Ising triangular-lattice fragment of seven spins with a uniform cavity mode

With Pauli matrices X, Y, Z, and no cut-off on the quanta, whose energy is the unit,
H = h + a†a + gV(a + a†), g = 0.3,
h = X₁ + X₂ + X₃ + X₄ + X₅ + X₆ + X₇ + Z₁Z₂ + Z₂Z₃ + Z₂Z₄ + Z₂Z₅ + Z₃Z₄ + Z₃Z₆ + Z₄Z₅ + Z₆Z₇,
V = Z₁ + Z₂ + Z₃ + Z₄ + Z₅ + Z₆ + Z₇.
Enclose the lowest energy E.

Bounds are rounded outwards (lower ones down, upper ones up). Gaps come from the printed numbers.

h has the lowest level −8.6742. With |A|² = A†A, dropping |a + gV|² leaves h − 0.09V² ≥ −9.000, where
V² = 7 + 2(Z₁Z₂ + Z₁Z₃ + Z₁Z₄ + Z₁Z₅ + Z₁Z₆ + Z₁Z₇ + Z₂Z₃ + Z₂Z₄ + Z₂Z₅ + Z₂Z₆ + Z₂Z₇ + Z₃Z₄ + Z₃Z₅ + Z₃Z₆ + Z₃Z₇ + Z₄Z₅ + Z₄Z₆ + Z₄Z₇ + Z₅Z₆ + Z₅Z₇ + Z₆Z₇).
The bound ignores the commutators
C = [h, V] = −2i(Y₁ + Y₂ + Y₃ + Y₄ + Y₅ + Y₆ + Y₇),
D = [V, C] = −4(X₁ + X₂ + X₃ + X₄ + X₅ + X₆ + X₇),
C†C = 28 + 8(Y₁Y₂ + Y₁Y₃ + Y₁Y₄ + Y₁Y₅ + Y₁Y₆ + Y₁Y₇ + Y₂Y₃ + Y₂Y₄ + Y₂Y₅ + Y₂Y₆ + Y₂Y₇ + Y₃Y₄ + Y₃Y₅ + Y₃Y₆ + Y₃Y₇ + Y₄Y₅ + Y₄Y₆ + Y₄Y₇ + Y₅Y₆ + Y₅Y₇ + Y₆Y₇).

Eigenstates have ⟨[H, Va]⟩ = ⟨(C − V)a − gV²⟩ = 0. Adding cg times this and its adjoint turns the square into |a + g(1 − c)V − gcC|², and leaves h − g²[(1 + c²)V² − c(1 − c)D + c²C†C]. Its lowest level, a lower bound on E for any c, is at least −8.914 at c = 0.05, −8.858 at 0.1, −8.832 at 0.15, −8.836 at 0.2 and −8.872 at 0.25 (near the best of eleven values tried, 60 ms in all). For c = 0.15 the operator is
h − 0.092025V² + 0.011475D − 0.002025C†C = −0.700875 + 0.9541(X₁ + X₂ + X₃ + X₄ + X₅ + X₆ + X₇) − 0.0162(Y₁Y₂ + Y₁Y₃ + Y₁Y₄ + Y₁Y₅ + Y₁Y₆ + Y₁Y₇ + Y₂Y₃ + Y₂Y₄ + Y₂Y₅ + Y₂Y₆ + Y₂Y₇ + Y₃Y₄ + Y₃Y₅ + Y₃Y₆ + Y₃Y₇ + Y₄Y₅ + Y₄Y₆ + Y₄Y₇ + Y₅Y₆ + Y₅Y₇ + Y₆Y₇) + 0.81595(Z₁Z₂ + Z₂Z₃ + Z₂Z₄ + Z₂Z₅ + Z₃Z₄ + Z₃Z₆ + Z₄Z₅ + Z₆Z₇) − 0.18405(Z₁Z₃ + Z₁Z₄ + Z₁Z₅ + Z₁Z₆ + Z₁Z₇ + Z₂Z₆ + Z₂Z₇ + Z₃Z₅ + Z₃Z₇ + Z₄Z₆ + Z₄Z₇ + Z₅Z₆ + Z₅Z₇).

The adiabatic bound works with the coordinate q = (a + a†)/2 instead. The zero-point energy of an oscillator of frequency κ gives a†a ≥ (1 − κ²)q² − (1 − κ)/2, and what is left can be minimized at each q. The lowest level of h + 0.6qV is concave in q, so it lies above its chords, and its slope is at most 4.2 in size. At q = 0, ±0.4, …, ±2.8 it is at least −8.675, −8.77, −9.013, −9.36, −9.8, −10.332, −10.956, −11.671. With κ = 0.7 the worst piece is −8.527 − 0.6075q + 0.51q² − 0.15, at q ≈ 0.596, so E ≥ −8.858. A finer and wider grid gives −8.844 at κ = 0.7, and a coherent state at q = 0 gives E ≤ −8.674.

Ritz gives −8.755 with 1 quantum, −8.7668 with 2 and −8.768672 with 4. From below, E ≥ x if every 128×128 pivot Fₙ = h + n − x − (n + 1)g²VFₙ₊₁⁻¹V is positive, where a completed square shows Fₙ ≥ n/2 for large n. With that and Ritz at 27 quanta, E is in [−8.7687014, −8.7687012] (0.5 s). Relative to the shift from h's level (≈ 0.0945) the gaps are 245% (square), 67% (commutator) and 80% (adiabatic).

uncertified means | h | V² | D | C†C
lowest level at c = 0 | −8.63 | 4.10 | 22.36 | 37.41
at c = 0.15 | −8.65 | 3.87 | 21.81 | 38.62
Ritz state, with ⟨a†a⟩ ≈ 0.053 | −8.60 | 3.61 | 21.32 | 42.03

As g varies, with the lower bounds on the left:
g | square | commutator (c) | adiabatic (κ) | E | coherent state
0.075 | −8.693 | −8.683 (0.15) | −8.685 (0.98) | [−8.680, −8.679] | −8.674
0.15 | −8.749 | −8.710 (0.15) | −8.715 (0.92) | [−8.696, −8.695] | −8.674
0.225 | −8.848 | −8.757 (0.15) | −8.768 (0.82) | [−8.724, −8.723] | −8.674
0.3 | −9.000 | −8.832 (0.15) | −8.844 (0.7) | [−8.769, −8.768] | −8.674
0.45 | −9.584 | −9.140 (0.2) | −9.130 (0.3) | [−8.964, −8.963] | −8.729
0.6 | −11.950 | −11.622 (0.1) | −11.685 (0) | [−11.314, −11.313] | −11.174